The spin of six strongly repelling electrons on a seven-site cluster with 14 bonds

The seven sites have one orbital each, and the 14 bonds are 1–2–…–7, 1–6, 1–7, 2–5, 2–7, 3–5, 3–7, 4–6 and 4–7. The Hamiltonian is H = −t Σ hᵢⱼ + U Σ nᵢ↑nᵢ↓, where hᵢⱼ = Σσ (c†ᵢσ cⱼσ + h.c.) hops along a bond. Here t = −1, so energies are in units of |t|.

This finite Hubbard model holds six electrons, and E(S) is its lowest energy with total spin S. Which spin does the ground state have at large U, and from which U on can that be proved?

Each U that suffices for the proof is rounded up, as are bounds marked ≤, and any U up to which a trial state wins is rounded down. Ratios and percentages come from the printed numbers.

The one-electron levels are −2.27870, −1.61803, −1.56369, −0.14835, 0.61803, 0.93225 and 4.05849. The fully polarized state fills the lowest six, for an energy of −4.0585 at any U. There is one hole, and the product of the matrix elements −t is positive around every loop, so Nagaoka's theorem puts that state among the lowest at U = ∞. Let T be the hopping, P project on states with no doubly occupied site, and Q = 1 − P. At U = ∞ only PTP is left.

S | multiplets in P | in Q | lowest of T | lowest of PTP
0 | 35 | 455 | −10.9208 | −3.2265
1 | 63 | 525 | −9.5055 | −3.5475
2 | 35 | 105 | −7.2694 | −3.8444
3 | 7 | 0 | −4.0585 | −4.0585

The septet wins at U = ∞, and since that state feels no repulsion, its energy E* ≈ −4.0585 is an upper bound at every U. For another spin, let γ be the height of PTP above E*, and κ the depth of T below E*, so that Q(H − E*)Q ≥ U − κ. With B = QTP, the Schur complement shows that this spin lies above E* once U > κ + ‖B(PTP − E*)⁻¹B†‖, and more crudely once U > κ + ‖B‖²/γ. For S = 2 the crude value is about 3.2109 + 16.89/0.2141. Keeping all of QHQ gives the exact U at which the spin passes E*. Each value is rounded up and verified (0.3 s in all), and covers every larger U.

S | κ | γ | ‖B‖² | U that suffices: crude | with the resolvent | with all of QHQ
0 | 6.8623 | 0.8320 | 28.26 | 40.9 | 26.9 | 19.6
1 | 5.4470 | 0.5110 | 24.44 | 53.3 | 26.7 | 20.3
2 | 3.2109 | 0.2141 | 16.89 | 82.1 | 28.5 | 24.3

So the ground state is a septet for every U ≥ 24.3. The crude test asks for 3.4 times that, and the resolvent for 1.17 times. Trial states show where full polarization fails. Moving the top electron to the lowest orbital with its spin reversed gains 3.2110, and costs U times the double occupancy Σ⟨nᵢ↑⟩⟨nᵢ↓⟩ = 0.486×0.038 + 2×0.836×0.203 + 2×0.718×0.028 + 0.683×0.293 + 0.722×0.208 ≈ 0.748. A Gutzwiller factor g on the doubly occupied amplitudes trades one for the other.

g | ⟨T⟩ − E* ≤ | double occupancy ≤ | beats E* for U <
1 | −3.2109 | 0.74760 | 4.29
0.7 | −3.0342 | 0.59206 | 5.12
0.5 | −2.5197 | 0.42545 | 5.92
0.3 | −1.3493 | 0.21047 | 6.41
0.2 | −0.4575 | 0.10593 | 4.31
0.1 | 0.5746 | 0.02877 | never

The best state with one reversed spin beats E* up to U = 24.2. The threshold for full polarization therefore lies between 24.2 and 24.3. The table's best Gutzwiller state gets to 26% of the latter. Uncertified values of E(S) − E*, for the spins that depend on U, are:

U | S = 0 | S = 1 | S = 2
1 | −5.642 | −4.386 | −2.510
2 | −4.598 | −3.498 | −1.922
5 | −2.425 | −1.799 | −0.865
10 | −0.874 | −0.675 | −0.301
20 | 0.019 | −0.008 | −0.045
50 | 0.529 | 0.327 | 0.110
100 | 0.685 | 0.420 | 0.162

Other electron numbers N < 7 go the same way.

N | E* | other S | κ | γ | ‖B‖² | U with the resolvent | with all of QHQ
2 | −3.8967 (S = 1) | 0 | 0.6607 | 0.2166 | 16.45 | 14.9 | 10.4
3 | −5.4604 (S = 3/2) | 1/2 | 0.7150 | 0.5157 | 18.64 | 9.21 | 4.77
4 | −5.8313 (S = 1) | 0 | 1.9622 | 0.4478 | 24.40 | 17.5 | 12.7
4 | the same | 2 | −0.2225 | 0.2225 | 0.00 | 0 | 0
5 | −5.5187 (S = 1/2) | 3/2 | 2.3688 | 0.1388 | 19.17 | 46.1 | 41.6
5 | the same | 5/2 | −0.5280 | 0.5280 | 0.00 | 0 | 0